Raising a lower bound one operator at a time: the out-of-plane π electrons of the molecule CC=C=C=O with its C2–C3 bond stretched to 1.50 Å, with one electron removed

The molecule C₄H₄O (SMILES CC=C=C=O, with its heavy atoms numbered from the left), with its C2–C3 bond stretched from 1.32 to 1.50 Å. Bond lengths in Å: C3–C4 1.27; C4–O 1.17. We keep 4 electrons in 4 delocalized RHF/6-31G* orbitals, named by their main parts, and freeze the other 32. Filled in the mean field: 1 = p(C4) + p(O), 2 = p(C2) + p(C3) − p(O). Empty: 3 = p(C2) − p(C3) − p(C4) + p(O), 4 = p(C2) − p(C3) + p(C4) − p(O).

Let a_p and b_p remove an up and a down electron from orbital p, and E_pq = a_p†a_q + b_p†b_q. Then H = Σ h_pq E_pq + ½ Σ (pq|rs) (E_pq E_rs − δ_qr E_ps) is defined by these rounded integrals, with h_pq = h_qp and (pq|rs) = (qp|rs) = (rs|pq). Any others are set to zero. That can drop small repulsion integrals, apart from their mean field, which we add to h. With that and the rounding, this H is only a model of the active space. Energies are in millihartree.
h11 = −1627, h22 = −1235, h33 = −1056, h44 = −966, h12 = 64, h13 = 9, h14 = 5, h23 = 152, h24 = 1, h34 = 147
(11|11) = 548, (11|22) = 282, (11|33) = 309, (11|44) = 395, (22|22) = 376, (22|33) = 348, (22|44) = 361, (33|33) = 383, (33|44) = 357, (44|44) = 448
(12|12) = 69, (13|13) = 66, (14|14) = 71, (23|23) = 102, (24|24) = 71, (34|34) = 116
(11|12) = −99, (11|13) = 43, (11|14) = −23, (11|23) = −106, (11|24) = 38, (11|34) = −136, (22|12) = 36, (22|13) = −12, (22|14) = −13, (22|23) = 7, (22|24) = −43, (22|34) = 47, (33|12) = 16, (33|13) = −4, (33|14) = 11, (33|23) = 38, (33|24) = 13, (33|34) = 28, (44|12) = 14, (44|13) = −39, (44|14) = 26, (44|23) = −56, (44|24) = −38, (44|34) = −39
(12|13) = −52, (12|14) = 33, (12|23) = 28, (12|24) = −43, (12|34) = 55, (13|14) = −57, (13|23) = 5, (13|24) = 35, (13|34) = −3, (14|23) = 14, (14|34) = −16, (23|24) = 28, (23|34) = 76, (24|34) = −30

Here we take one electron away, and keep the same orbitals and geometry.

E₀ is the lowest energy of this finite-basis H for N↑ = 2 up and N↓ = 1 down electrons. Write u_p = a_p†a_p and d_p = b_p†b_p for the occupations. ⟨H⟩ is linear in the moments, the expectation values of normal-ordered products, which make up the reduced density matrices (RDMs). As H is real, we can take the state to be real, so that a product and its adjoint have the same moment. Minimizing ⟨H⟩ over all values of the moments that meet a chosen set of necessary conditions is a semidefinite program, and gives a lower bound (the variational 2-RDM method, or bootstrap).

The N-representability conditions that we impose are:
- Sum rules: ⟨(N↑ − 2)X⟩ = ⟨(N↓ − 1)X⟩ = 0, where X is 1, a_p†a_q or b_p†b_q.
- Box bounds: a product of occupations has a moment between 0 and 1, and any other moment is within ±0.5.
- ⟨A†A⟩ ≥ 0 for each single operator A that is a product of one or two creators or annihilators.
- The square O†O has ⟨O†O⟩ ≥ 0 for every real combination O of the operators in a chosen basis, so that their moment matrix ⟨A†B⟩ is positive semidefinite. It has a block for each way of changing N↑ and N↓: a†a (with b†b and 1), a†b, b†a, aa, ba, bb, a†a†, a†b†, b†b†, a, b, a† and b†. Complete blocks give the P (pair), Q (hole pair) and G (particle–hole) conditions.

This H is small enough to diagonalize, so we do that first. To make a trial state, we take the main kets of the exact lowest state, and optimize and round their amplitudes. This trial state, which we don't normalize, gives an upper bound. In its kets, pq creates the singlet pair a_p†b_q† + a_q†b_p†, pp creates a_p†b_p†, and a lone p creates a_p†.
ψ = 200|11 2⟩ + 19|23 1⟩ − 19|33 2⟩ − 17|22 3⟩ − 16|11 4⟩ + 14|34 2⟩ − 13|24 1⟩ − 13|44 2⟩ + 10|22 4⟩ + 8|11 3⟩ + 8|12 3⟩ − 7|22 1⟩ − 3|13 4⟩ + 3|34 1⟩
Its energy is U ≈ −3487.069. The orbitals hold 1.92, 1.00, 0.05 and 0.03 electrons. By the gap we mean U minus the lower bound, and by a gain or loss a rise or fall of the lower bound. We also solve with complete blocks beforehand, and use that bound and E₀ to judge our progress and decide when to stop.

We start with the operators that act only within orbitals {1, 4} or {2, 3}:
Complete blocks: a, b, a†, b†
Block a†a: 1, u1, a1†a4, u2, a2†a3, a3†a2, u3, a4†a1, u4, d1, b1†b4, d2, b2†b3, b3†b2, d3, b4†b1, d4
Block a†b: a1†b1, a1†b4, a2†b2, a2†b3, a3†b2, a3†b3, a4†b1, a4†b4
Block b†a: b1†a1, b1†a4, b2†a2, b2†a3, b3†a2, b3†a3, b4†a1, b4†a4
Block aa: a4a1, a3a2
Block ba: b1a1, b4a1, b2a2, b3a2, b2a3, b3a3, b1a4, b4a4
Block bb: b4b1, b3b2
Block a†a†: a1†a4†, a2†a3†
Block a†b†: a1†b1†, a1†b4†, a2†b2†, a2†b3†, a3†b2†, a3†b3†, a4†b1†, a4†b4†
Block b†b†: b1†b4†, b2†b3†
The bound is then −6098.

At each step we look for single operators or small groups that would rule out the current minimizer, and shortlist them, mainly by cheap estimates that use ψ. We try each candidate by solving again, and keep the one that raises the bound most per operator. Those that we show or work through are picked afterwards: the winner, and a sample that favours large gains and violations. Choices are made before rounding, and ties or very near ties are broken arbitrarily. Gains, losses and computed bounds follow from the rounded gaps, so a very small gain or loss shows as zero. Moments, matrix entries, weights and other diagnostics are each rounded from unrounded values, so they can disagree in the last digits, or show as zero when small. Numbers are computed in floating point unless they are called proved. Proved bounds are rounded outwards, and the windows between them come from the printed numbers. By the minimizer we mean the optimal moments, taken near their analytic centre if they aren't unique.

In tables, O combines the new operators, and perhaps some already in the basis, so that its square has a negative average at the minimizer.

Steps 1 and 2, showing only what we keep:
step | gap | add | O | ⟨O†O⟩ | in ψ | gain
1 | 2611 | b3†b4 | b3†b4 − 0.6 u1 + 0.6 u2 + 0.6 u3 | −1.8 | 0.03 | 595
2 | 2016 | a3†a4 | a3†a4 − 0.7 b1†b4 + 0.7 b2†b3 | −1.4 | 0.04 | 550

The dual solution is a certificate: it writes ⟨H⟩ as the bound plus nonnegative terms, such as weighted squares. A term's slack is its value in ψ, so the slacks add up to the gap and show where the bound, or ψ, falls short. In a tight certificate, an operator's square can therefore have a large weight only if the operator nearly annihilates ψ. A certificate's split into squares isn't unique, so squares that we quote in different places can come from different splits.

Step 3. The gap is 1466. We try 48 candidates.
Terms with most slack, taking at most one from each block: 226(0.5 − ⟨d1a1†a2⟩) has 113; 226(0.5 − ⟨u1b1†b2⟩) has 107.
The off-diagonal moments that lower the minimizer's energy most, relative to ψ, are ⟨d1a1†a2⟩ = 0.5 (0.00 in ψ; coefficient −198 in ⟨H⟩, counting every term with this moment), ⟨u1b1†b2⟩ = 0.5 (0.03 in ψ; coefficient −198 in ⟨H⟩), ⟨u3a2†a4⟩ = 0.5 (0.00 in ψ; coefficient −126 in ⟨H⟩) and ⟨b1†b2⟩ = −0.43 (0.02 in ψ; coefficient 128 in ⟨H⟩).
As a check, we then solve for each operator not yet in block a†a, with these gains: a1†a2 → 283; a1†a3 → 209; a2†a1 → 229; a2†a4 → 199; a3†a1 → 145; a4†a2 → 146; a4†a3 → 48; b1†b2 → 276; b1†b3 → 195; b2†b1 → 230; b2†b4 → 177; b3†b1 → 129; b4†b2 → 142; b4†b3 → 10.
And for each not yet in block a†b: a1†b2 → 327; a1†b3 → 128; a2†b1 → 174; a2†b4 → 159; a3†b1 → 98; a3†b4 → 144; a4†b2 → 145; a4†b3 → 121.
And for each not yet in block b†a: b1†a2 → 200; b1†a3 → 124; b2†a1 → 113; b2†a4 → 114; b3†a1 → 51; b3†a4 → 114; b4†a2 → 48; b4†a3 → 77.
And for each not yet in block ba: b2a1 → 149; b3a1 → 136; b1a2 → 119; b4a2 → 154; b1a3 → 155; b4a3 → 146; b2a4 → 172; b3a4 → 125.
The best of these is also the best of our candidates. We keep a1†b2. Since a1†b2 puts an electron into the nearly full p(C4) + p(O), it nearly annihilates ψ, and its square averages to only 0.0091 there. The new certificate has a1†b2 in the square of a1†b2 + 0.44 a1†b1 − 0.29 a1†b4 − 0.11 a2†b3 + …, with weight 260, and its cross terms with a1†b2 supply all of the coefficient 56 of ⟨a1†b3†b2a2⟩ in ⟨H⟩.

Step 4. The gap is 1139. We try 46 candidates, and show 12.
(a) The minimizer has ⟨d3a1†a2⟩ = −0.5 (0.00 in ψ; coefficient 32 in ⟨H⟩), ⟨u1d3⟩ = 0.04 and ⟨u2d3⟩ = 0.01. For O = b3a1 + b3a2,
⟨O†O⟩ = ⟨u1d3⟩ + ⟨u2d3⟩ + 2⟨d3a1†a2⟩ = 0.04 + 0.01 − 1.00 = −0.95, against 0.03 in ψ.
Adding b3a1 would constrain ⟨a1†b3†b1a4⟩, ⟨u1b1†b3⟩ and ⟨d3a1†a2⟩, whose box-bound terms have slack 57 + 42 + 2 = 101. It gains 118.
(b) The minimizer has ⟨u2b1†b2⟩ = −0.5 (0.03 in ψ; coefficient 72 in ⟨H⟩) and ⟨d1a2†a4⟩ = −0.5 (−0.07 in ψ; coefficient 76 in ⟨H⟩). For A = a2†b1†, B = a2†b2† and C = a4†b1†,
⟨A†A⟩ = 1 − ⟨u2⟩ − ⟨d1⟩ + ⟨u2d1⟩ = 0.11
⟨A†B⟩ = −⟨b1†b2⟩ + ⟨u2b1†b2⟩ = −0.77, ⟨B†B⟩ = 1 − ⟨u2⟩ − ⟨d2⟩ + ⟨u2d2⟩ = 0.07
⟨A†C⟩ = −⟨a2†a4⟩ + ⟨d1a2†a4⟩ = −0.84, ⟨B†C⟩ = ⟨a2†b2†b1a4⟩ = 0.03, ⟨C†C⟩ = 1 − ⟨u4⟩ − ⟨d1⟩ + ⟨u4d1⟩ = 0.21
So O = A + 0.7B + 0.7C has ⟨O†O⟩ = −2.0, against 0.03 in ψ.
Adding a2†b1† would constrain ⟨d1a1†a2⟩, ⟨a1†b4†b1a2⟩, ⟨a2†b1†b2a3⟩, ⟨d1a2†a4⟩ and 3 more, whose box-bound terms have slack 113 + 33 + 25 + 21 + 32 = 224. It gains 260.
Gains from other candidates: a2†a4 → 198; a4†a3 → 40; b1†b3 → 188; a3†b4 → 180; b1†a2 → 170; b4†a2 → 42; b4a3 → 173; b3a4 → 125; a1†b3† → 83; a3†b4† → 71.
We keep a2†b1†. Since a2†b1† puts an electron into the nearly full p(C4) + p(O), it nearly annihilates ψ, and its square averages to only 0.0079 there. The new certificate has a2†b1† in the square of a2†b1† − 0.86 a1†b1† + 0.58 a4†b1† + 0.25 a1†b4† + …, with weight 131, and its cross terms with a2†b1† supply all of the coefficient 66 of ⟨a1†b4†b1a2⟩ in ⟨H⟩.

Step 5. The gap is 879. We try 50 candidates, and show 10.
Terms with most slack: 114(0.5 − ⟨a1†b4†b1a3⟩) has 57; 114(0.5 − ⟨a1†b3†b1a4⟩) has 57; 102(0.5 + ⟨u3b2†b4⟩) has 52.
(a) The minimizer has ⟨u3a2†a4⟩ = 0.5 (0.00 in ψ; coefficient −126 in ⟨H⟩), ⟨u2u3⟩ = 0.00 and ⟨u3u4⟩ = 0. For O = a3a2 + a4a3,
⟨O†O⟩ = ⟨u2u3⟩ + ⟨u3u4⟩ − 2⟨u3a2†a4⟩ = 0.00 + 0.00 − 1.00 = −1.00, against 0.02 in ψ.
Adding a4a3 would constrain ⟨u3a2†a4⟩, whose box-bound term has slack 4. It gains 20.
(b) The minimizer has ⟨u3b2†b4⟩ = −0.5 (0.01 in ψ; coefficient 26 in ⟨H⟩), ⟨b2†b4⟩ = 0.19 (0.01 in ψ; coefficient 2 in ⟨H⟩), ⟨d2⟩ = 0.34, ⟨d4⟩ = 0.11, ⟨u3d2⟩ = 0.15 and ⟨u3d4⟩ = 0.08. For O = a3†b4 − 0.9 a3†b2,
⟨O†O⟩ = [⟨d4⟩ − ⟨u3d4⟩] + 0.81[⟨d2⟩ − ⟨u3d2⟩] − 1.8[⟨b2†b4⟩ − ⟨u3b2†b4⟩] = 0.03 + 0.15 − 1.24 = −1.06, against less than 0.01 in ψ.
Adding a3†b4 would constrain ⟨a1†b4†b1a3⟩, ⟨u3b2†b4⟩, ⟨d4a1†a3⟩ and ⟨a2†b4†b2a3⟩, whose box-bound terms have slack 57 + 52 + 35 + 28 = 172. It gains 201.
(c) The minimizer has ⟨a1†b4†b1a3⟩ = 0.5 (0.00 in ψ; coefficient −114 in ⟨H⟩), ⟨d4a1†a3⟩ = 0.5 (0.00 in ψ; coefficient −78 in ⟨H⟩), ⟨u1u3⟩ = 0.28 (0.00 in ψ), ⟨u3⟩ = 0.28 and ⟨d1d4⟩ = 0. For O = a1†a3 − 0.7 b1†b4 − 0.7 d4,
⟨O†O⟩ = [⟨u3⟩ − ⟨u1u3⟩] + 0.49[⟨d4⟩ − ⟨d1d4⟩] + 0.49⟨d4⟩ − 1.4⟨a1†b4†b1a3⟩ − 1.4⟨d4a1†a3⟩ = 0.00 + 0.05 + 0.05 − 0.70 − 0.70 = −1.30, against 0.03 in ψ.
Adding a1†a3 would constrain ⟨a1†b4†b1a3⟩, ⟨a1†b1†b4a3⟩, ⟨d1a1†a3⟩, ⟨d4a1†a3⟩ and 2 more, whose box-bound terms have slack 57 + 50 + 44 + 35 + 8 = 194. It gains 209.
Gains from other candidates: a1†a2 → 95; b1†b3 → 174; a1†b3 → 145; b4†a3 → 93; b4a3 → 168; b3a4 → 170; a1†b2† → 86.
We keep a1†a3. The new certificate has a1†a3 in the square of a1†a3 + 0.65 d1 − 0.45 b1†b4 − 0.67 + …, with weight 126, and its cross terms with a1†a3 supply all of the coefficient −114 of ⟨a1†b4†b1a3⟩ in ⟨H⟩.

Step 6. The gap is 670. We try 50 candidates.
Off the diagonal, the energy is lowered most by ⟨a1†b3†b1a4⟩ = 0.5 (0.00 in ψ; coefficient −114 in ⟨H⟩), ⟨d1a1†a2⟩ = 0.26 (0.00 in ψ; coefficient −198 in ⟨H⟩), ⟨u3a2†a4⟩ = 0.41 (0.00 in ψ; coefficient −126 in ⟨H⟩) and ⟨a1†b1†b3a4⟩ = 0.5 (0.07 in ψ; coefficient −114 in ⟨H⟩).
As a check, we then solve for each operator not yet in block a†a, with these gains: a1†a2 → 80; a2†a1 → 62; a2†a4 → 131; a3†a1 → 7; a4†a2 → 93; a4†a3 → 24; b1†b2 → 74; b1†b3 → 177; b2†b1 → 33; b2†b4 → 123; b3†b1 → 132; b4†b2 → 112; b4†b3 → 24.
And for each not yet in block a†b: a1†b3 → 112; a2†b1 → 79; a2†b4 → 43; a3†b1 → 7; a3†b4 → 88; a4†b2 → 79; a4†b3 → 132.
And for each not yet in block b†a: b1†a2 → 48; b1†a3 → 7; b2†a1 → 0; b2†a4 → 56; b3†a1 → 53; b3†a4 → 112; b4†a2 → 15; b4†a3 → 52.
And for each not yet in block ba: b2a1 → 54; b3a1 → 102; b1a2 → 4; b4a2 → 78; b1a3 → 43; b4a3 → 79; b2a4 → 59; b3a4 → 163.
And for each not yet in block a†b†: a1†b2† → 66; a1†b3† → 85; a2†b4† → 43; a3†b1† → 38; a3†b4† → 44; a4†b2† → 14; a4†b3† → 87.
The best of these is also the best of our candidates. We keep b1†b3. The new certificate has b1†b3 in the square of b1†b3 + 0.43 u1 − 0.4 a1†a4 − 0.4 a4†a1 + …, with weight 144, and its cross terms with b1†b3 supply all of the coefficient −114 of ⟨a1†b3†b1a4⟩ in ⟨H⟩.

Step 7. The gap is 493. We try 47 candidates, and show 10.
Terms with most slack: 102(0.5 + ⟨u3b2†b4⟩) has 52; 102(0.5 + ⟨d3a2†a4⟩) has 51.
(a) The minimizer has ⟨a2†b4†b2a3⟩ = −0.5 (0.00 in ψ; coefficient 56 in ⟨H⟩), ⟨u3b2†b4⟩ = −0.5 (0.01 in ψ; coefficient 26 in ⟨H⟩), ⟨u3⟩ = 0.30, ⟨d4⟩ = 0.12, ⟨u2u3⟩ = 0.10 and ⟨d2d4⟩ = 0. For O = b2†b4 + 0.7 a2†a3 + 0.6 u3,
⟨O†O⟩ = [⟨d4⟩ − ⟨d2d4⟩] + 0.49[⟨u3⟩ − ⟨u2u3⟩] + 0.36⟨u3⟩ + 1.4⟨a2†b4†b2a3⟩ + 1.2⟨u3b2†b4⟩ = 0.12 + 0.10 + 0.11 − 0.70 − 0.60 = −0.97, against 0.03 in ψ.
Adding b2†b4 would constrain ⟨u3b2†b4⟩, ⟨a2†b2†b4a3⟩, ⟨a2†b4†b2a3⟩ and ⟨u2b2†b4⟩, whose box-bound terms have slack 52 + 28 + 28 + 5 = 113. It gains 118.
(b) The minimizer has ⟨a2†b2†b4a3⟩ = −0.5 (0.00 in ψ; coefficient 56 in ⟨H⟩), ⟨u2⟩ = 0.72, ⟨u2d4⟩ = 0.05 and ⟨u3d2⟩ = 0.18. For O = b2†a3 − 0.6 b4†a2,
⟨O†O⟩ = [⟨u3⟩ − ⟨u3d2⟩] + 0.36[⟨u2⟩ − ⟨u2d4⟩] + 1.2⟨a2†b2†b4a3⟩ = 0.12 + 0.24 − 0.60 = −0.24, against 0.37 in ψ.
Adding b4†a2 would constrain ⟨a2†b2†b4a3⟩ and ⟨u2b2†b4⟩, whose box-bound terms have slack 28 + 5 = 33. It gains 14.
(c) The minimizer has ⟨d3a2†a4⟩ = −0.5 (0.00 in ψ; coefficient 26 in ⟨H⟩), ⟨a2†b3†b2a4⟩ = −0.5 (−0.01 in ψ; coefficient 56 in ⟨H⟩), ⟨u4⟩ = 0.16, ⟨d3⟩ = 0.16, ⟨u2u4⟩ = 0.07 and ⟨d2d3⟩ = 0. For O = a2†a4 + 0.7 b2†b3 + 0.7 d3,
⟨O†O⟩ = [⟨u4⟩ − ⟨u2u4⟩] + 0.49[⟨d3⟩ − ⟨d2d3⟩] + 0.49⟨d3⟩ + 1.4⟨a2†b3†b2a4⟩ + 1.4⟨d3a2†a4⟩ = 0.09 + 0.08 + 0.08 − 0.70 − 0.70 = −1.15, against 0.03 in ψ.
Adding a2†a4 would constrain ⟨d3a2†a4⟩, ⟨a2†b2†b3a4⟩, ⟨a2†b3†b2a4⟩ and ⟨d2a2†a4⟩, whose box-bound terms have slack 51 + 28 + 28 + 5 = 112. It gains 133.
Gains from other candidates: b4†b2 → 112; a2†b1 → 75; a3†b4 → 88; b4†a3 → 51; a4a3 → 12; b4a3 → 84; a3†b4† → 40.
We keep a2†a4.

Step 8. The gap is 360. We try 48 candidates, and show 10.
Slack in each block or other part of the certificate, leaving out any that rounds to zero: box bounds 237, single operators 1, a†a 77, a†b 17, b†a 3, ba 18, a†b† 6, b 1.
Terms with most slack: 102(0.5 + ⟨u3b2†b4⟩) has 52; 66(0.5 + ⟨a1†b2†b1a4⟩) has 33; 66(0.5 + ⟨a1†b1†b4a2⟩) has 33.
(a) The minimizer has ⟨a2†b4†b2a3⟩ = −0.5 (0.00 in ψ; coefficient 56 in ⟨H⟩), ⟨u3b2†b4⟩ = −0.5 (0.01 in ψ; coefficient 26 in ⟨H⟩), ⟨u3⟩ = 0.24, ⟨d4⟩ = 0.10, ⟨u2u3⟩ = 0.12 and ⟨d2d4⟩ = 0. For O = b2†b4 + 0.7 a2†a3 + 0.6 u3,
⟨O†O⟩ = [⟨d4⟩ − ⟨d2d4⟩] + 0.49[⟨u3⟩ − ⟨u2u3⟩] + 0.36⟨u3⟩ + 1.4⟨a2†b4†b2a3⟩ + 1.2⟨u3b2†b4⟩ = 0.10 + 0.06 + 0.09 − 0.70 − 0.60 = −1.05, against 0.03 in ψ.
Adding b2†b4 would constrain ⟨u3b2†b4⟩, ⟨a2†b2†b4a3⟩, ⟨a2†b4†b2a3⟩ and ⟨u2b2†b4⟩, whose box-bound terms have slack 52 + 28 + 28 + 5 = 113. It gains 116.
(b) The minimizer has ⟨d2⟩ = 0.20, ⟨u3d2⟩ = 0.13, ⟨u3d4⟩ = 0.02 and ⟨b2†b4⟩ = 0.14. For O = a3†b2 − a3†b4,
⟨O†O⟩ = [⟨d2⟩ − ⟨u3d2⟩] + [⟨d4⟩ − ⟨u3d4⟩] − 2[⟨b2†b4⟩ − ⟨u3b2†b4⟩] = 0.07 + 0.08 − 1.28 = −1.13, against 0.01 in ψ.
Adding a3†b4 would constrain ⟨u3b2†b4⟩ and ⟨a2†b4†b2a3⟩, whose box-bound terms have slack 52 + 28 = 80. It gains 86.
(c) The minimizer has ⟨a2†b2†b4a3⟩ = −0.5 (0.00 in ψ; coefficient 56 in ⟨H⟩). For O = b4†b2 + 0.8 a2†a3 + 0.7 u3,
⟨O†O⟩ = [⟨d2⟩ − ⟨d2d4⟩] + 0.64[⟨u3⟩ − ⟨u2u3⟩] + 0.49⟨u3⟩ + 1.6⟨a2†b2†b4a3⟩ + 1.4⟨u3b2†b4⟩ = 0.20 + 0.08 + 0.12 − 0.80 − 0.70 = −1.10, against 0.04 in ψ.
Adding b4†b2 would constrain ⟨u3b2†b4⟩, ⟨a2†b2†b4a3⟩, ⟨a2†b4†b2a3⟩ and ⟨u2b2†b4⟩, whose box-bound terms have slack 52 + 28 + 28 + 5 = 113. It gains 111.
Gains from other candidates: a4†a3 → 13; b1†b2 → 77; b2†b1 → 48; b2a1 → 58; b4a3 → 94; b2a4 → 23; a1†b2† → 63.
We keep b2†b4.

Step 9. The gap is 244.2. We try 50 candidates, and show 12.
Terms with most slack: the square of b3†b4 − 0.55 d1 + 0.47 b2†b4 + 0.75 + … with weight 145 has 33; 66(0.5 + ⟨a1†b2†b1a4⟩) has 33; 66(0.5 + ⟨a1†b1†b4a2⟩) has 33.
(a) The minimizer has ⟨a1†b1†b4a2⟩ = −0.5 (−0.01 in ψ; coefficient 66 in ⟨H⟩), ⟨d1⟩ = 0.64 (0.95 in ψ), ⟨d4⟩ = 0.08, ⟨u1d4⟩ = 0.06 and ⟨u2d1⟩ = 0.64. For O = a1†b4 − a2†b1,
⟨O†O⟩ = [⟨d4⟩ − ⟨u1d4⟩] + [⟨d1⟩ − ⟨u2d1⟩] + 2⟨a1†b1†b4a2⟩ = 0.02 + 0.00 − 1.00 = −0.98, against less than 0.01 in ψ.
Adding a2†b1 would constrain ⟨a1†b1†b4a2⟩ and ⟨a2†b2†b1a3⟩, whose box-bound terms have slack 33 + 28 = 61. It gains 75.6.
(b) The minimizer has ⟨a1†b2†b3a2⟩ = −0.5 (−0.01 in ψ; coefficient 56 in ⟨H⟩), ⟨u1⟩ = 0.85, ⟨u2⟩ = 0.81, ⟨d2⟩ = 0.15, ⟨d3⟩ = 0.14, ⟨u1d2⟩ = 0.04 and ⟨u2d3⟩ = 0.03. For O = a1†b2† + a2†b3†,
⟨O†O⟩ = [1 − ⟨u1⟩ − ⟨d2⟩ + ⟨u1d2⟩] + [1 − ⟨u2⟩ − ⟨d3⟩ + ⟨u2d3⟩] + 2⟨a1†b2†b3a2⟩ = 0.04 + 0.08 − 1.00 = −0.88, against 0.020 in ψ.
Adding a1†b2† would constrain ⟨a1†b2†b1a4⟩ and ⟨a1†b2†b3a2⟩, whose box-bound terms have slack 33 + 27 = 60. It gains 63.7.
(c) The minimizer has ⟨a1†b2†b1a4⟩ = −0.5 (0.00 in ψ; coefficient 66 in ⟨H⟩), ⟨u4b1†b2⟩ = 0.5 (0.00 in ψ; coefficient 28 in ⟨H⟩), ⟨u4⟩ = 0.15, ⟨u1u4⟩ = 0.09 and ⟨d1d2⟩ = 0. For O = b1†b2 + 0.8 a1†a4 − 0.7 u4,
⟨O†O⟩ = [⟨d2⟩ − ⟨d1d2⟩] + 0.64[⟨u4⟩ − ⟨u1u4⟩] + 0.49⟨u4⟩ + 1.6⟨a1†b2†b1a4⟩ − 1.4⟨u4b1†b2⟩ = 0.15 + 0.04 + 0.07 − 0.80 − 0.70 = −1.24, against 0.04 in ψ.
Adding b1†b2 would constrain ⟨a1†b2†b1a4⟩, ⟨a2†b2†b1a3⟩ and ⟨u4b1†b2⟩, whose box-bound terms have slack 33 + 28 + 2 = 63. It gains 68.0.
Gains from other candidates: a1†a2 → 74.8; a2†a1 → 72.5; a3†a1 → 12.3; b3†b1 → 17.3; b4†b2 → 6.1; a4†b3 → 3.1; b1†a2 → 37.2; b2†a1 → 1.7; a1†b3† → 8.0.
We keep a2†b1. To see why a2†b1 and a4†b1 go together, note that a2†b1|11 4⟩ = −a4†b1|11 2⟩. These kets have amplitudes −16 and 200 in ψ, so they cancel in a2†b1 − 0.08 a4†b1. Its square averages to 0.0018 in ψ, against 0.0077 for a2†b1 alone. The new certificate has a2†b1 in the square of a2†b1 + 0.43 a1†b1 − 0.42 a2†b2 − 0.38 a1†b4 − 0.07 a4†b1 + …, with weight 86, and its cross terms with a2†b1 supply all of the coefficient 66 of ⟨a1†b1†b4a2⟩ in ⟨H⟩.

Step 10. The gap is 168.6. We try 51 candidates, and show 7.
Terms with most slack: 66(0.5 + ⟨a1†b2†b1a4⟩) has 33; 56(0.5 + ⟨a1†b2†b3a2⟩) has 27; the square of b3†b4 + 0.47 b2†b4 + 0.37 a3†a2 + 0.56 + … with weight 181 has 27.
Off the diagonal, the energy is lowered most by ⟨a1†b2†b1a4⟩ = −0.5 (0.00 in ψ; coefficient 66 in ⟨H⟩), ⟨a1†b2†b3a2⟩ = −0.5 (−0.01 in ψ; coefficient 56 in ⟨H⟩) and ⟨b1†b2⟩ = −0.18 (0.02 in ψ; coefficient 128 in ⟨H⟩).
add | O | ⟨O†O⟩ | in ψ | gain
a1†a2 | a1†a2 + 0.7 b3†b2 + 0.7 d3 | −1.2 | 0.03 | 34.0
b1†b2 | a1†a4 + 0.9 b1†b2 | −0.75 | 0.024 | 39.1
b1†a3 | b1†a3 − b2†a3 | −0.81 | 0.029 | 3.5
b2†a4 | b1†a4 + b2†a4 | −0.81 | 0.041 | 27.9
b2a1 | b2a1 + b3a2 | −0.92 | 0.011 | 59.7
b4a3 | b4a3 + 0.9 b3a2 | −0.27 | 0.025 | 27.6
a1†b2† | a1†b2† + a2†b3† | −0.89 | 0.020 | 61.6
We keep a1†b2†. The new certificate has a1†b2† in the square of a1†b1† − 0.88 a1†b2† − 0.83 a2†b1† − 0.61 a4†b1† + …, with weight 62, and its cross terms with a1†b2† supply all of the coefficient 66 of ⟨a1†b2†b1a4⟩ in ⟨H⟩.

If a square averages to −v at the minimizer, forcing it up to zero should raise the bound by about kv²/2, where k is its stiffness. A new operator often gains more than that, since it allows other squares too. One extra solve gives the stiffness of every square: 1/k = gᵀ(∇²Φ)⁻¹g, where g is the gradient of that average with respect to the independent moments, and Φ = −μ Σ log det is the interior-point solver's barrier, summed over the blocks and scalar inequalities, at the central path's point with μ = gap/200. These estimates can be a poor guide, so we leave them out at steps where box bounds account for much of the gap.

Step 11. The gap is 107.0. We try 52 candidates, and show 9.
Terms with most slack: the square of b3†b4 + 0.47 b2†b4 − 0.44 a1†a3 + 0.59 + … with weight 171 has 28; the square of a1†b2 + 0.95 a1†b1 + 0.83 a3†b2 − 0.75 a2†b2 + … with weight 62 has 10; the square of a1†b1† − 0.77 a2†b1† − 0.53 a1†b2† − 0.45 a4†b1† + … with weight 105 has 9.
Off the diagonal, the energy is lowered most by ⟨b1†b2⟩ = −0.20 (0.02 in ψ; coefficient 128 in ⟨H⟩), ⟨a2†b3†b4a3⟩ = −0.16 (0.00 in ψ; coefficient 152 in ⟨H⟩), ⟨d1a3†a4⟩ = 0.07 (0.00 in ψ; coefficient −272 in ⟨H⟩) and ⟨a1†b1†b3a4⟩ = 0.23 (0.07 in ψ; coefficient −114 in ⟨H⟩).
add | lowest eigenvector of the enlarged matrix | eigenvalue −v | eigenvector's square in ψ | k | kv²/2 | gain
a1†a2 | 0.7 a1†a2 − 0.5 d4 + 0.5 d3 − 0.07 u3 + … | −0.64 | 0.023 | 15 | 3.1 | 5.2
b1†b2 | 0.7 b1†b2 − 0.5 u4 + 0.5 u3 + 0.08 a3†a2 + … | −0.65 | 0.054 | 15 | 3.2 | 8.7
a1†b3 | 0.7 a1†b3 − 0.7 a2†b3 + 0.2 a4†b1 + 0.06 a1†b4 + … | −0.54 | 0.030 | 32 | 4.7 | 11.0
a2†b4 | 0.7 a2†b4 + 0.6 a1†b4 − 0.2 a3†b2 − 0.2 a3†b3 + … | −0.53 | 0.002 | 34 | 4.8 | 16.6
b3†a1 | 0.8 b1†a4 + 0.4 b3†a1 − 0.4 b3†a2 − 0.2 b1†a1 + … | −0.16 | 0.24 | 200 | 2.6 | 6.0
b4†a2 | 0.7 b1†a4 − 0.5 b2†a3 − 0.4 b3†a3 + 0.3 b4†a2 + … | −0.024 | 0.13 | 1100 | 0.3 | 0.7
b4a3 | 0.8 b4a3 + 0.5 b3a2 + 0.4 b2a2 − 0.2 b1a1 + … | −0.23 | 0.018 | 830 | 22 | 24.9
b3b1, b4b2, b4b3 | 0.7 b4b2 + 0.5 b3b1 + 0.4 b4b3 + 0.2 b4b1 + … | −0.066 | 0 | 2100 | 4.6 | 12.3
a4†b3† | 0.7 a1†b1† − 0.5 a2†b1† − 0.3 a4†b3† − 0.3 a3†b2† + … | −0.10 | 0.11 | 1300 | 6.5 | 9.8
We keep b4a3.

Step 12. The gap is 82.1. We try 44 candidates, and show 13.
Slack by part: box bounds 4, a†a 37, a†b 13, b†a 4, ba 14, a†b† 10.
(a) The minimizer has ⟨u4b1†b2⟩ = 0.5 (0.00 in ψ; coefficient 28 in ⟨H⟩), ⟨u3b1†b2⟩ = −0.49 (−0.01 in ψ; coefficient 32 in ⟨H⟩), ⟨u3⟩ = 0.15, ⟨u4⟩ = 0.14, ⟨d2⟩ = 0.16, ⟨u3u4⟩ = 0.02 and ⟨d1d2⟩ = 0. For O = b1†b2 + 0.7 u3 − 0.7 u4,
⟨O†O⟩ = [⟨d2⟩ − ⟨d1d2⟩] + 0.49⟨u3⟩ + 0.49⟨u4⟩ + 1.4⟨u3b1†b2⟩ − 1.4⟨u4b1†b2⟩ − 0.98⟨u3u4⟩ = 0.16 + 0.07 + 0.07 − 0.69 − 0.70 − 0.02 = −1.11, against 0.04 in ψ.
Adding b1†b2 would give the enlarged matrix the lowest eigenvalue −0.66, whose eigenvector's square has stiffness 17, which suggests a gain of 3.7. It gains 9.8.
(b) The minimizer has ⟨a1†b1†b3a4⟩ = 0.23 (0.07 in ψ; coefficient −114 in ⟨H⟩), ⟨a3†b2†b3a4⟩ = −0.06 (0.01 in ψ; coefficient 152 in ⟨H⟩), ⟨u1d1⟩ = 0.67 (0.95 in ψ), ⟨u3d2⟩ = 0.03, ⟨u4d3⟩ = 0.00 and ⟨a1†b1†b2a3⟩ = 0.08. For O = b3a4 + 0.6 b2a3 − 0.4 b1a1,
⟨O†O⟩ = ⟨u4d3⟩ + 0.36⟨u3d2⟩ + 0.16⟨u1d1⟩ + 1.2⟨a3†b2†b3a4⟩ − 0.8⟨a1†b1†b3a4⟩ − 0.48⟨a1†b1†b2a3⟩ = 0.000 + 0.011 + 0.107 − 0.072 − 0.184 − 0.038 = −0.176, against 0.078 in ψ.
Adding b3a4 would give eigenvalue −0.14 and stiffness 1200, so we expect 12. It gains 16.9.
(c) The minimizer has ⟨u4d1⟩ = 0.06 and ⟨u4d2⟩ = 0.05. For O = b1†a4 + b2†a4,
⟨O†O⟩ = [⟨u4⟩ − ⟨u4d1⟩] + [⟨u4⟩ − ⟨u4d2⟩] − 2⟨u4b1†b2⟩ = 0.08 + 0.09 − 1.00 = −0.83, against 0.041 in ψ.
Adding b2†a4 would give eigenvalue −0.47 and stiffness 35, so we expect 3.9. It gains 2.1.
Gains from other candidates: a1†a2 → 5.1; a3†a1 → 10.0; b3†b1 → 15.3; a1†b3 → 14.0; a3†b1 → 11.8; a3†b4 → 3.8; b2†a1 → 3.4; b4b2 → 1.4; b4b3 → 2.6; a4†b3† → 9.9.
We keep b3a4.

Step 13. The gap is 65.2. We try 45 candidates, and show 8.
Terms with most slack: the square of b1†b3 + 0.72 d1 + 0.67 u1 − 0.95 + … with weight 91 has 12; the square of b4a4 + 0.87 b3a3 − 0.77 b4a3 − 0.69 b3a4 + … with weight 101 has 10; the square of a1†b1† − 0.98 a2†b1† − 0.59 a4†b1† − 0.52 a1†b2† + … with weight 73 has 7.
(a) The minimizer has ⟨a2†b1†b2a3⟩ = −0.27 (−0.05 in ψ; coefficient 56 in ⟨H⟩), ⟨u2b1†b3⟩ = −0.21 (−0.09 in ψ; coefficient −24 in ⟨H⟩), ⟨u2d1⟩ = 0.72, ⟨u2d3⟩ = 0.02, ⟨u3d2⟩ = 0.03 and ⟨a2†b3†b2a3⟩ = 0.00. For O = b2a3 + 0.8 b3a2 + 0.5 b1a2,
⟨O†O⟩ = ⟨u3d2⟩ + 0.64⟨u2d3⟩ + 0.25⟨u2d1⟩ + 1.6⟨a2†b3†b2a3⟩ + ⟨a2†b1†b2a3⟩ + 0.8⟨u2b1†b3⟩ = 0.03 + 0.01 + 0.18 + 0.00 − 0.27 − 0.17 = −0.22, against 0.15 in ψ.
Adding b1a2 would give eigenvalue −0.20 and stiffness 280, so we expect 5.6. It gains 20.1.
(b) The minimizer has ⟨a2†b4†b2a3⟩ = −0.049 (0.00 in ψ; coefficient 56 in ⟨H⟩), ⟨u2d2⟩ = 0.094 (0.01 in ψ), ⟨d2⟩ = 0.116, ⟨d4⟩ = 0.048 and ⟨u3d4⟩ = 0.030. For O = a2†b2 − a3†b4,
⟨O†O⟩ = [⟨d2⟩ − ⟨u2d2⟩] + [⟨d4⟩ − ⟨u3d4⟩] + 2⟨a2†b4†b2a3⟩ = 0.022 + 0.018 − 0.098 = −0.058, against 0.0080 in ψ.
Adding a3†b4 would give eigenvalue −0.048 and stiffness 1500, so we expect 1.7. It gains 3.2.
(c) The minimizer has ⟨d4a1†a2⟩ = 0.49 (0.00 in ψ; coefficient 28 in ⟨H⟩), ⟨u2⟩ = 0.85 and ⟨u1u2⟩ = 0.78. For O = a1†a2 − d4,
⟨O†O⟩ = [⟨u2⟩ − ⟨u1u2⟩] + ⟨d4⟩ − 2⟨d4a1†a2⟩ = 0.07 + 0.05 − 0.98 = −0.86, against 0.043 in ψ.
Adding a1†a2 would give eigenvalue −0.65 and stiffness 19, so we expect 4.0. It gains 5.5.
Gains from other candidates: a4†a3 → 4.8; b1†b2 → 9.5; a1†b3 → 6.3; a4†b3 → 5.6; b1†a3 → 4.2.
We keep b1a2.

Steps 14 to 22, showing only what we keep:
step | gap | add | O | ⟨O†O⟩ | in ψ | gain
14 | 45.1 | b2a4 | b1a4 − b2a4 | −0.94 | 0.022 | 11.6
15 | 33.5 | a3†b1 | a1†b4 + 0.9 a3†b3 + 0.3 a3†b1 | −0.076 | 0.030 | 9.5
16 | 23.98 | b1a3 | b4a4 − 0.7 b1a3 | −0.071 | 0.0021 | 7.12
17 | 16.86 | b3a1 | b3a1 + b3a2 | −1.0 | 0.03 | 4.96
18 | 11.90 | a1†b3 | a1†b3 − 0.6 a2†b2 − 0.1 a3†b1 | −0.022 | 0.0023 | 2.66
19 | 9.24 | b4a2 | b4a2 + 0.9 b2a3 + 0.7 b3a3 | −0.036 | 0.0089 | 2.39
20 | 6.85 | b2a1 | b2a1 + 0.9 b1a4 | −0.023 | 0.012 | 1.49
21 | 5.36 | a3†a1 | b1†b3 + 0.8 a2†a4 + 0.2 a3†a1 + 0.2 d1 − 0.06 a4†a1 | −0.0084 | 0.015 | 1.42
22 | 3.94 | b2†b1 | (no short one found with round coefficients and a sizeable violation) | – | – | 1.03

With 22 operators added, the bound is −3489.974 and the gap is 2.905. We stop here to keep the program small.

To judge what completing one block would gain, we can add up kv²/2 over the negative eigenvectors that it would have at the last minimizer:
block | lowest eigenvalue | Σ kv²/2 | gain
a†a | −0.015 | 2.2 | 2.565
a†b | −0.013 | 1.1 | 1.116
b†a | 0.0004 | 0 | 0.000
aa | −0.0077 | 0.84 | 1.036
bb | −0.0038 | 0.070 | 0.335
a†a† | −0.0077 | 0.84 | 1.036
a†b† | −0.0078 | 0.94 | 0.861
b†b† | 0.0068 | 0 | 0.000
Completing every block, which gives all of P, Q and G, would leave a gap of 0.272. Adding the T1 and T2 conditions as well, ⟨O†O + OO†⟩ ≥ 0 for every cubic O, would leave 0.249.

To see which of the first 18 choices still matter, we take each out of the final basis in turn:
operators | gain when added | loss if removed now
b3†b4 | 595 | 1.12
a3†a4 | 550 | 3.73
a1†b2 | 327 | 3.65
a2†b1† | 260 | 0.36
a1†a3 | 209 | 0.28
b1†b3 | 177 | 0.80
a2†a4 | 133 | 22.77
b2†b4 | 116 | 1.21
a2†b1 | 75.6 | 2.54
a1†b2† | 61.6 | 0.055
b4a3 | 24.9 | 21.75
b3a4 | 16.9 | 3.19
b1a2 | 20.1 | 5.82
b2a4 | 11.6 | 2.69
a3†b1 | 9.5 | 2.42
b1a3 | 7.12 | 4.07
b3a1 | 4.96 | 1.28
a1†b3 | 2.66 | 1.99

The sum-of-squares certificate for the conditions that we chose, rounded to rational numbers and verified in exact arithmetic, proves E₀ ≥ −3489.974. These are some of its main squares:
weight | operator | slack
479 | a1†b4 + 0.1 a1†b2 − 0.09 a4†b4 + 0.08 a3†b1 + … | 0.06
354 | a1†b2 + 0.33 a1†b1 − 0.27 a2†b2 + 0.19 a3†b2 + … | 0.06
334 | a1†b3 − 0.3 a2†b3 − 0.17 a1†b1 + 0.1 a3†b3 + … | 0.03
173 | b4a1 + 0.53 b1a4 + 0.4 b4a2 + 0.37 b3a2 + … | 0.11
144 | u1 − 0.88 d2 − 0.74 b3†b4 − 0.78 + … | 0.59
106 | b1†b3 − 0.73 d3 + 0.62 a3†a4 − 0.51 a1†a4 + … | 0.40
Note that a1†b4|34 2⟩ = −a3†b1|11 2⟩. These kets have amplitudes 14 and 200 in ψ, so they cancel in a1†b4 + 0.07 a3†b1. Its square averages to 0.0040 in ψ, against 0.0086 for a1†b4 alone.

With the trial state, we have proved −3489.974 ≤ E₀ ≤ −3487.068, a window of 2.906. Our earlier diagonalization gave E₀ ≈ −3487.317, so the lower bound is off by 2.657 and the upper by 0.249.